An image state outside a metal in a pressing field

The image charge is 1, and its plane lies β = 0.5 behind the wall, so v = 0.25/(z + 0.5). In atomic units H = −½ d²/dz² + V on the continuum z > 0, with a hard wall at 0 and V = −v + 0.0005z. Enclose E, the lowest level.

Bounds are rounded outwards (lower ones down, upper ones up), and coefficients so as to lower each tangent and raise the parabola. Gaps and percentages come from the printed numbers.

Near 0, v ≈ 0.5 − z, and far out v ≈ 0.25/z − 0.125/z². Since V ≥ −0.25/z, the Coulomb level with no nodes, n = 1, gives E ≥ −0.25²/(2·1²) = −1/32. V is convex in 1/z, so it lies above its tangent at z = 4.7, 0.00007 − 0.2153/z. Hence E ≥ 0.00007 − 0.2153²/(2·1²) ≥ −0.02311. V is concave in z², so it lies below the parabola −0.0383 + 0.0002046z² that touches at z = 8.6. Its frequency is ω = √0.0004092, so E ≤ −0.0383 + 1.5ω ≤ −0.00795.

The positive function ψ = z (z + 1.9)^(0.304) exp(−0.245z) has
  Hψ/ψ = V − 0.0300125 + 0.085/z + 0.23448/(z + 1.9) + 0.105792/(z + 1.9)².
Interval arithmetic shows that this exceeds −0.0202 everywhere, so by Barta's theorem E does too.
Some values, each from the unrounded v:
z | z·v | V | tangent | parabola | Hψ/ψ
0.2 | 0.0714 | −0.357 | −1.08 | −0.0383 | 0.174
0.7 | 0.146 | −0.208 | −0.308 | −0.0382 | −0.0107
2 | 0.200 | −0.0990 | −0.108 | −0.0375 | −0.0194
3 | 0.214 | −0.0699 | −0.0717 | −0.0365 | −0.0193
5 | 0.227 | −0.0430 | −0.0430 | −0.0332 | −0.0198
7 | 0.233 | −0.0298 | −0.0307 | −0.0283 | −0.0200
10 | 0.238 | −0.0188 | −0.0215 | −0.0178 | −0.0199
20 | 0.244 | −0.00220 | −0.0107 | 0.0435 | −0.0170
30 | 0.246 | 0.00680 | −0.00711 | 0.146 | −0.0129

Temple's E ≥ ⟨H⟩ − variance/(ρ − ⟨H⟩) needs a floor ρ under all but one level. The tangent at z = 13, with n = 2, gives 0.01231 − 0.3164²/(2·2²) ≥ −0.00021. That is used as ρ. The trial φ = z (1 + 0.33z)exp(−0.33z) has Hφ = z (0.16335 − 0.0179685z)exp(−0.33z) + Vφ, so ⟨H⟩ ≈ 0.023336 − 0.045852 + 0.003247 = −0.019269, the first term being kinetic, with variance 5.73e-5. Subtracting 5.73e-5/0.0191 gives E ≥ −0.0223.

Lehmann's and Ritz's bounds from z (1 + αz)exp(−αz), with a geometric sequence of α chosen afresh in each row. The moments (uncertified) are Ritz's, and the variance is that of the mixture with the highest Temple bound. Gaps are relative to the last ⟨v⟩.
functions | first α | ratio | ⟨z⟩ | ⟨v⟩ | variance | lower | upper | gap/⟨v⟩ | seconds, given the α
1 | 0.33 | – | 6.49 | 0.0459 | 5.7e-5 | −0.0223 | −0.0192 | 0.070 | 0.01
2 | 0.28 | 3 | 7.31 | 0.0427 | 5.7e-6 | −0.01974 | −0.01945 | 0.0066 | 0.01
3 | 0.28 | 2 | 7.07 | 0.0438 | 1.3e-6 | −0.019579 | −0.019520 | 0.0013 | 0.02
5 | 0.3 | 1.5 | 6.98 | 0.0441 | 1.4e-7 | −0.0195320 | −0.0195260 | 1.4e-4 | 0.02
8 | 0.3 | 1.3 | 6.99 | 0.0441 | 9.1e-9 | −0.01952753 | −0.01952709 | 1.0e-5 | 0.03
12 | 0.3 | 1.3 | 6.99 | 0.0441 | 1.2e-10 | −0.0195270985 | −0.0195270931 | 1.2e-7 | 0.05

So −0.0195270985 ≤ E ≤ −0.0195270931. Half of the variance comes from z < 0.82 with one function, and from z < 30 with 12. Relative to ⟨v⟩, the earlier lower bounds fall short of the best upper one by 27% (Coulomb), 8.1% (tangent) and 1.5% (Barta).

Varying β:
β | tangent | parabola | lower | upper
0.175 | −0.02672 | −0.00901 | −0.024113 | −0.024110
0.35 | −0.02463 | −0.00841 | −0.021347 | −0.021346
0.5 | −0.02311 | −0.00795 | −0.019528 | −0.019527
0.7 | −0.02139 | −0.00737 | −0.017581 | −0.017580
1.4 | −0.017 | −0.00571 | −0.013015 | −0.013014